Deep tunnelling of CD₃ in 3-methylcyclopentanone

The CD₃ group of 3-methylcyclopentanone (SMILES CC1CCC(=O)C1), in one puckered conformation, turns about its C–C bond. In cm⁻¹, on 2π-periodic functions,

H = −2.81 d²/dφ² + V, V = 1212(1 − cos 3φ)/2 + 11(1 − cos 6φ)/2.

V was fitted to MP2/def2-TZVP energies along a relaxed scan, and F = 2.81 comes from the reduced moment of inertia; the rounded numbers define H.

The ground state, of energy E₀, has period 2π/3. The lowest level whose state gains a phase exp(2πi/3) over that angle lies higher by δ. Bound δ without subtracting two energies. All claims are about this model, not about experiment.

Bounds on E₀, δ and the integrals M and R are rounded outwards (lower ones down, upper ones up), but the tabulated q± and ψ± to the nearest. Ratios, percentages and bounds on δ come from the printed numbers.

Put θ = 3φ, let ψ be the ground state, and write M = ∫ψ² dθ and R = ∫ψ⁻² dθ over one period. Write the other state as fψ, with f(θ + 2π) = exp(2πi/3)f(θ). Then δ = min 25.29∫ψ²|f′|²/∫ψ²|f|². Over any period f changes by √3|f|, so by Cauchy–Schwarz 3|f|² ≤ R∫ψ²|f′|², and δ ≥ 75.87/(MR). Since 4·11 < 1212, V rises all the way from θ = 0 to π, and ψ falls. Now try f = 1 + (exp(2πi/3) − 1)t, with t(θ) = R⁻¹∫₀^θ ψ⁻². It has |f|² = 1 − 3t(1 − t), and ψ²t ≤ θ/R up to π, so ∫ψ²|f|² ≥ M − 3π²/R and δ ≤ 75.87/(MR − 3π²).

A rough E₀ is enough. With c = cos θ, exp(3.4c) has local energy 324.6476 − 520.014c + 281.3524c² ≥ 84.3, which is Barta's lower bound. The state cos^14(θ/2) has ⟨c⟩ = 14/15 and energy 25.29·14²/108 + 1212/30 + 11·29/(15·16) ≈ 45.90 + 40.40 + 1.33. So 84.3 ≤ E₀ ≤ 87.7.

Start at the barrier top with ψ = 1, ψ′ = 0, and follow ψ″ = qψ, q = (V − E₀)/25.29, into the well. By Sturm's comparison a larger q makes ψ larger. On 6 steps of 30°, use q₊ = (max V − 84.3)/25.29 or q₋ = (min V − 87.7)/25.29, with values of ψ± at each step's end:

θ | V | q₋ | q₊ | ψ₋ | ψ₊
180° to 150° | 1212.0 to 1133.6 | 41.35 | 44.59 | 14.5 | 16.5
150° to 120° | 1133.6 to 917.3 | 32.80 | 41.49 | 309 | 490
120° to 90° | 917.3 to 617.0 | 20.93 | 32.94 | 3810 | 10500
90° to 60° | 617.0 to 311.3 | 8.839 | 21.06 | 22700 | 130000
60° to 30° | 311.3 to 83.9 | −0.1487 | 8.974 | 58100 | 786000
30° to 0° | 83.9 to 0.0 | −3.468 | −0.01429 | held | 2040000

The first entries are cosh(6.431π/6) and cosh(6.678π/6). ψ₋ is held constant from the step on which it would turn down, since the true ψ keeps rising. Integrating exactly, M ≤ 2∫ψ₊² ≤ 2.43×10¹² and R ≤ 2∫ψ₋⁻² ≤ 0.312, which already proves δ ≥ 1.00×10⁻¹⁰ cm⁻¹. The table refines the steps, and its starred rows use 87.34 ≤ E₀ ≤ 87.343, from 13 plane waves and a Schur complement.

steps | M | R | δ | upper/lower | time
6 | [5.53×10⁹, 2.43×10¹²] | [0.299, 0.312] | [1.00×10⁻¹⁰, 4.59×10⁻⁸] | 460 | <1 ms
20 | [5.72×10¹⁰, 3.69×10¹¹] | [0.2996, 0.3014] | [6.82×10⁻¹⁰, 4.43×10⁻⁹] | 6.5 | 2 ms
100 | [1.18×10¹¹, 1.85×10¹¹] | [0.29986, 0.30051] | [1.36×10⁻⁹, 2.15×10⁻⁹] | 1.58 | 6 ms
500 | [1.36×10¹¹, 1.61×10¹¹] | [0.29992, 0.30043] | [1.56×10⁻⁹, 1.87×10⁻⁹] | 1.20 | 30 ms
2500 | [1.40×10¹¹, 1.56×10¹¹] | [0.29994, 0.30041] | [1.61×10⁻⁹, 1.81×10⁻⁹] | 1.12 | 200 ms
2500* | [1.415×10¹¹, 1.436×10¹¹] | [0.3003506, 0.3003586] | [1.759×10⁻⁹, 1.786×10⁻⁹] | 1.015 | 200 ms
20000* | [1.4239×10¹¹, 1.4267×10¹¹] | [0.3003539, 0.3003553] | [1.7705×10⁻⁹, 1.7741×10⁻⁹] | 1.0020 | 1.3 s

At 2500 steps the rough E₀ accounts for 87% of ln(upper/lower). In the end E₀ is known to 0.003 cm⁻¹ and δ to 3.6×10⁻¹², or 0.20% of itself; subtraction would need both levels to 14 digits (uncertified, it gives 1.7723×10⁻⁹). Half a tunnelling period of the CD₃ group in 3-methylcyclopentanone is about 0.0094 s. Mathieu's deep-well formula 151.74·√(2/π)·s^(3/4)·exp(−4√s), with s = 1212/25.29 ≈ 47.9241 and the term 11(1 − cos 6φ)/2 ignored, gives 2.08×10⁻⁹, or 1.17 times the lower bound.

Gaps and ratios use the printed bounds unless stated. Intermediate decimals and uncertified values are each rounded from full precision. The final bounds are the row with 20000 steps, and the worked staircase is the first row.